Enclosing the natural occupation numbers of cis-HPOH⁺

HPOH⁺ is a chain H–P–O–H′ with dihedral angle τ (0° is cis), with z pointing from P to O and H in the yz plane on the +y side. It has P–H = 1.45 Å, P–O = 1.57 Å, O–H′ = 0.98 Å, ∠HPO = 100°, ∠H′OP = 126° and τ = 0°. Ĥ is the Coulomb Hamiltonian of 8 electrons (16 more are frozen) in 8 orbitals: 8a′² 9a′² 2a″² 10a′² of Hartree–Fock (RHF) in cc-pVDZ, and the 4 virtual combinations closest to the STO-3G space. Its rounded integrals define a finite-basis problem, not the continuum one. Energies are in mEh, with totals counted from E(RHF) = −416.451 Eh. The Fock levels are 8a′ −982 (43% on O), 9a′ −846 (70% on O), 2a″ −836 (86% on O), 10a′ −705 (67% on P), 3a″ −193 (86% on P), 11a′ 65 (57% on P), 12a′ 167 (52% on P) and 13a′ 312 (52% on H′). Percentages are uncertified weights of orbitals on atoms and, below, of vectors in excitations i → a of the RHF determinant (only the largest are listed).

ψ is the lowest of 924 ¹A′ states (in Cs), and n₁ ≥ … ≥ n₈ are the eigenvalues of its spin-summed one-electron density matrix. Given sharp floors L under its energy and β under the next level, bound them from the energies E and occupations of trial states φ: configuration interaction truncated by excitation rank. Bounds are rounded outwards. Widths are taken from the printed bounds; other table entries, intermediate steps and diagnostics use unrounded values.

As an exception, sums of occupations come from their rounded bounds. The margin (±) from Weyl's inequality is rounded up.

The second ¹A′ level (80% 2a″ → 3a″), rounded down, is β = 268. A verified Cholesky factorization of Ĥ − β plus a rank-one term proves that only ψ lies below it (this step needs the whole matrix, and is not timed below). A converged Temple bound gives L ≈ −53.0023. By Eckart, the angle between φ and ψ has sin²θ ≤ (E − L)/(β − L). Half of any orbital's occupation is a probability, sin²α, and no measurement separates two states by more than their angle, so α moves by at most θ. By min–max this holds for each n_k.

CISD lies 2.9483 above L, so θ ≤ arcsin √(2.9483/321.002) ≈ 0.09599. Its n₅ = 0.0385 has α = 0.1391, so ψ's lies between 2 sin²(0.1391 − θ) and 2 sin²(0.1391 + θ), in [0.003, 0.109]. Its n₄ = 1.9692 has α = 1.4465, so ψ's lies between 2 sin²(1.4465 − θ) and 2 sin²(1.4465 + θ), in [1.904, 1.999]. Weyl's inequality with the trace distance gives only n₅ = 0.0385 ± 0.192, which does not even prove it positive. The last column divides by the uncertified true n₅ = 0.0472.
φ | dimension | ms to find φ | E − L | θ ≤ | true θ (uncertified) | n₄ of φ | of ψ | n₅ of φ | of ψ | width/n₅
RHF | 1 | <0.1 | 53.0 | 0.419 | 0.24 | 2 | [1.669, 2] | 0 | [0, 0.331] | 7.0
CISD | 87 | 1 | 2.95 | 0.0960 | 0.042 | 1.9692 | [1.904, 1.999] | 0.0385 | [0.003, 0.109] | 2.2
CISDT | 299 | 14 | 1.27 | 0.0631 | 0.025 | 1.9685 | [1.929, 1.993] | 0.0444 | [0.014, 0.089] | 1.6
CISDTQ | 625 | 79 | 0.0533 | 0.0129 | 0.0041 | 1.9661 | [1.959, 1.973] | 0.0470 | [0.039, 0.056] | 0.36
CISDTQ5 | 837 | 180 | 0.00711 | 0.00471 | 0.0014 | 1.9660 | [1.9635, 1.9685] | 0.0472 | [0.0443, 0.0501] | 0.12
CISDTQ56 | 913 | 190 | 0.000189 | 0.000768 | 0.00020 | 1.9660 | [1.96562, 1.96642] | 0.0472 | [0.04673, 0.04767] | 0.020

With CISDTQ56's θ ≤ 0.000768:
occupation | φ's natural orbital | in φ | α | in ψ
n₁ | 54% 8a′ | 1.99285 | 1.51097 | [1.99266, 1.99304]
n₂ | 44% 8a′ | 1.97590 | 1.46080 | [1.97556, 1.97624]
n₃ | 100% 2a″ | 1.96810 | 1.44417 | [1.96771, 1.96849]
n₄ | 80% 10a′ | 1.96602 | 1.44009 | [1.96562, 1.96642]
n₅ | 100% 3a″ | 0.04720 | 0.15423 | [0.04673, 0.04767]
n₆ | 48% 12a′ | 0.02510 | 0.11226 | [0.02475, 0.02545]
n₇ | 49% 12a′ | 0.01945 | 0.09877 | [0.01914, 0.01975]
n₈ | 76% 13a′ | 0.00538 | 0.05188 | [0.00521, 0.00554]

The weak occupations, from n₅ on, add up to [0.0958, 0.0985], while 8 less the others gives [0.0958, 0.0985]. Between 0.02 and 1.98, a common rule for choosing active orbitals, lie n₂ to n₆, and provably no others. Lowering L by 0.1 would widen n₅ to [0.037, 0.059], by 1 to [0.019, 0.087] and by 10 to [0, 0.209].

Varying P–O, with new orbitals, CISDTQ56 gives:
P–O | E − L | β − L | θ ≤ | n₄ of φ | of ψ | n₅ of φ | of ψ
1.40 Å | 3.87×10⁻⁵ | 423 | 0.000303 | 1.9689 (10a′) | [1.96877, 1.96908] | 0.0384 (3a″) | [0.03820, 0.03854]
1.57 Å | 0.000189 | 321 | 0.000768 | 1.9660 (10a′) | [1.96562, 1.96642] | 0.0472 (3a″) | [0.04673, 0.04767]
1.80 Å | 0.000996 | 211 | 0.00218 | 1.9436 (2a″) | [1.9421, 1.9451] | 0.0682 (3a″) | [0.0666, 0.0699]
2.10 Å | 0.00288 | 109 | 0.00514 | 1.8877 (2a″) | [1.8828, 1.8924] | 0.1218 (3a″) | [0.1169, 0.1268]
2.50 Å | 0.00544 | 37 | 0.0122 | 1.7372 (10a′) | [1.720, 1.754] | 0.2662 (11a′) | [0.250, 0.283]

So n₅ rises at each step from 1.40 Å to 2.50 Å.